Free energy of the spin-½ Ising antiferromagnet in a tilted field on the bilayer trellis lattice with two types of bond at T = 3

The infinite bilayer trellis lattice has sites A, B, C and D in each cell (x,y). With a bare letter meaning cell 0, the bonds of type 1 are the translates of A–A(1,0), A–B, A–C, A–C(−1,0), B–B(1,0), B–D, B–D(−1,0), C–C(1,0), C–D and D–D(1,0); those of type 2 are the translates of A–C(0,−1) and B–D(0,−1). Each site has Pauli matrices X, Y, Z, and H is the sum of ZᵢZⱼ over bonds of type 1, (1/4) ZᵢZⱼ over bonds of type 2 and −2 Xᵢ − Zᵢ over sites. Bound f = −T ln tr e^(−H/T) per site.

Bounds are rounded outwards (lower ones down, upper ones up). Gaps and their scale Δ come from the printed numbers, and Δ is rounded up.

Cover the lattice with copies of a tile of N sites. The product of their Gibbs states gives Nf ≤ −T ln tr e^(−H_tile/T) + ⟨cut bonds⟩ (Gibbs–Bogoliubov).

The tile 1 = A, 2 = B, 3 = C, 4 = D has these levels.
−8.949, −6.647, −2√5 (×2), −3.509, −2.061, −0.716, 0 (×3), 2.031, 3.363, 2√5 (×2), 5.866, 10.622
With them unrounded, the trace is e^(2.98) + e^(2.22) + 2e^(1.49) + e^(1.17) + e^(0.69) + … ≈ 48.726, and the cut bonds add 0.1712, so f ≤ −2.8718.

These are the bounds from the tiles found to keep the most squared coupling, with times that leave out that search.
N | bonds kept | f ≤ | time
4 | 4 of 12 | −2.8718 | <0.01 s
8 | 14 of 24 | −2.9503 | 0.06 s

Now order the sites by y, then x, then letter. Give each a shield, a few earlier sites, and let h be its bonds to earlier sites plus its field. By strong subadditivity, f is at least the mean over sites of ⟨h⟩ − T[S(site and shield) − S(shield)]. Each term alone is at least −T ln λmax(R), where R is e^(−h/T) traced over the site.
A has the earlier neighbours C(−1,0), A(−1,0), C(0,−1), and R has eigenvalues 2.529 (×3), 2.651 (×3), 3.428, 3.848. Its shield then grows by D(−1,0).
B has the earlier neighbours A, D(−1,0), B(−1,0), D(0,−1), and R has eigenvalues 2.469 (×6), 2.837 (×4), 3.094 (×4), 4.366, 4.995.
C has the earlier neighbours A, C(−1,0), and R has eigenvalues 2.582 (×3), 3.627. Its shield then grows by B, D(−1,0).
D has the earlier neighbours C, B, D(−1,0), and R has eigenvalues 2.461 (×3), 2.957 (×4), 4.665. Its shield then grows by D(1,−1).
So −(3/4) ln(3.848 × 4.995 × 3.627 × 4.665) gives f ≥ −4.34. The Markov entropy decomposition instead minimizes that mean over density matrices that agree wherever their images under H's symmetries overlap, with shields grown to k sites. Its gap to the best tiling's f ≤ −2.9503 is given relative to Δ = 0.981, the most that the best lower bound lets f lie below −T ln 2.
k | unknown averages | f ≥ | gap/Δ | time
2 | 502 | −3.1208 | 17% | 3 s
3 | 540 | −3.1191 | 17% | 3 s
4 | 1329 | −3.0595 | 11% | 8 s

These are some uncertified averages in the density matrices that attain those bounds.
average | k = 2 | k = 3 | k = 4
⟨ZZ⟩ on A, A(1,0) | −0.299 | −0.306 | −0.249
⟨ZZ⟩ on A, B | −0.357 | −0.356 | −0.307
⟨ZZ⟩ on A, C | −0.130 | −0.125 | −0.134
⟨ZZ⟩ on A, C(0,−1) | −0.311 | −0.314 | −0.253
⟨X⟩ on A | 0.498 | 0.496 | 0.513
⟨Z⟩ on A | 0.095 | 0.095 | 0.098
⟨ZZ⟩ on C(−1,0), C(0,−1) | 0.088 | 0.073 | 0.009
⟨ZZ⟩ on A(−1,0), C(0,−1) | 0.673 | 0.687 | 0.655
⟨ZZ⟩ on A, D(−1,0) | 0.142 | 0.070 | 0.076

With translations as the only lattice symmetry, k = 2 gives −3.1384. For comparison, the high-temperature series −T ln 2 − (241/64)T⁻¹ + (29/8)T⁻² − (46879/6144)T⁻³ is no bound. It is set beside the bounds on f here.
T | k = 2 ≥ | tiles ≤ | series
12 | −8.652 | −8.580 | −8.611
6 | −4.775 | −4.652 | −4.721
3 | −3.121 | −2.950 | −3.214
3/2 | −2.574 | −2.389 | −4.200
3/4 | −2.468 | −2.273 | −17.182